16 + 4 unequal charges on the sphere S² with the Coulomb repulsion 1/r

20 classical particles lie on the unit sphere in ℝ³: 16 of kind A with charge q = 1 and 4 of kind B with charge q = 4. A pair at chord distance r has the energy qq′ times 1/r. Enclose the lowest total energy E₀.

Bounds are rounded outwards (lower ones down, upper ones up). Unless stated otherwise, gaps come from the printed bounds.

With t = x·y = 1 − r²/2, two unit charges have f(t) = 1/(2 − 2t)^(1/2). The zonal polynomials of S² are P₁ = t, P₂ = (3t² − 1)/2, P₃ = (5t³ − 3t)/2, P₄ = (35t⁴ − 30t² + 3)/8, … By the addition theorem, Σ_ij z_i z_j P_k(t_ij) ≥ 0 for any weights z.

First take z = q. Then any h = Σ c_k P_k ≤ f with c₁, c₂, … ≥ 0 gives E₀ ≥ [1024c₀ − 80h(1)]/2, as Σq = 32 and Σq² = 80. That is the Delsarte–Yudin problem for M = 64/5 ≈ 12.8 equal particles. If their low multipoles vanished, a particle's partners would have Σ t^j = M⟨t^j⟩ − 1, with the uniform average ⟨t^j⟩, that is −1, 3.2667, −1, 1.56, −1, 0.8286, … The best h of degree m touches f at the nodes t of their Gauss or Radau rule, with weights w, and proves 40 Σ w f. The table uses the unrounded t and w.
m | t (w) | f(t) | lower bound
1 | −0.085 (11.8) | 0.6789 | 320.4
2 | −1 (2.87), 0.210 (8.93) | 0.5000, 0.7955 | 341.5
3 | −0.634 (5.57), 0.406 (6.23) | 0.5532, 0.9178 | 351.94
4 | −1 (1.13), −0.424 (5.48), 0.471 (5.2) | 0.5000, 0.5925, 0.9725 | 354.49
5 | −0.911 (1.75), −0.360 (5.05), 0.482 (5) | 0.5115, 0.6064, 0.9821 | 354.77

A single h touches f at the same t for all pairs, whatever their charges. Instead give pairs of the kinds a and b their own h_ab = c_ab + Σ G_k[a, b] P_k ≤ f. If the matrices G_k are positive semidefinite, each multipole term T_k = ½ Σ_ij q_i q_j G_k[a_i, a_j] P_k(t_ij) is nonnegative, and E is a constant plus Σ_pairs qq′(f − h_ab) + Σ T_k. A certificate of degree 4, checked in interval arithmetic, is
h_AA = 0.85229 + 0.6135 P₁ + 0.3996 P₂ + 0.2367 P₃ + 0.0983 P₄
h_AB = 0.83343 + 0.5299 P₁ + 0.2875 P₂ + 0.1238 P₃ + 0.0327 P₄
h_BB = 0.80584 + 0.4577 P₁ + 0.2069 P₂ + 0.066 P₃ + 0.0109 P₄
The G_k pass an exact positivity test, with determinants 4.9×10⁻⁶, 2.1×10⁻⁵, 0.00030, 2.2×10⁻⁶. The constant is qq′c_ab for each pair, less ½q² Σ_k G_k[a, a] for each particle:
E₀ ≥ 120 × 0.85229 + 256 × 0.83343 + 96 × 0.80584 − 8 × 1.3481 − 32 × 0.7415 = 358.48072.

Semidefinite programs give the best certificates. The middle columns are the dual optimum's nearest shell with at least 0.05 partners, as t (partners), and are uncertified.
degree | A around A | A around B | B around B | lower bound | seconds
1 | 0.014 (15) | −0.087 (16) | −0.199 (3) | 321.0 | 0.05
2 | 0.346 (12.12) | 0.202 (11.12) | 0.03 (2.67) | 342.7 | 0.08
4 | 0.675 (6.14) | 0.441 (7.22) | 0.153 (1.9) | 358.50 | 0.1
5 | 0.737 (4.53) | 0.459 (7.68) | 0.116 (1.67) | 360.34 | 0.1
7 | 0.759 (3.13) | 0.527 (7.56) | 0.192 (0.11) | 361.583 | 0.2
12 | 0.762 (2.99) | 0.535 (7.37) | −0.33 (2.98) | 361.699 | 0.4
20 | 0.762 (2.99) | 0.536 (7.34) | −0.297 (1.82) | 361.703 | 0.8

The best of 800 numerical descents (point group D2) has its nearest pairs in these ranges (up to four in a row).
pairs | t (partners) | energy of all such pairs
A around A | 0.8 to 0.75 (3), 0.69 (0.5), 0.34 to 0.29 (1.75), 0.23 to 0.19 (1) | 100.0328
A around B | 0.58 to 0.47 (6), 0.1 (1), 0.03 (1), −0.03 to −0.04 (2) | 200.3731
B around B | 0.22 (1), −0.42 (1), −0.8 (1) | 61.5042
So 361.703 ≤ E₀ ≤ 361.911. Relative to the correlation energy (the 110.1 saved over random positions), the gap is 6.5% with a single h of degree 5, and with matrices 37% at degree 1, 17% at 2, 3.1% at 4, 1.4% at 5, 0.30% at 7, 0.19% at 12 and 0.19% at 20.

From unrounded values, the last gap comes from f − h on BB pairs (37%), f − h on AB pairs (16%), f − h on AA pairs (14%), T₆ (9%) and other terms, each no larger (24% in all). In the degree-20 certificate, the top eigenvectors of G₁, G₂, …, times the charges, weight a B 3.27, 2.58, 1.8, 0.95, 0.1, −0.73, −1.46 times as much as an A, against the charge ratio 4.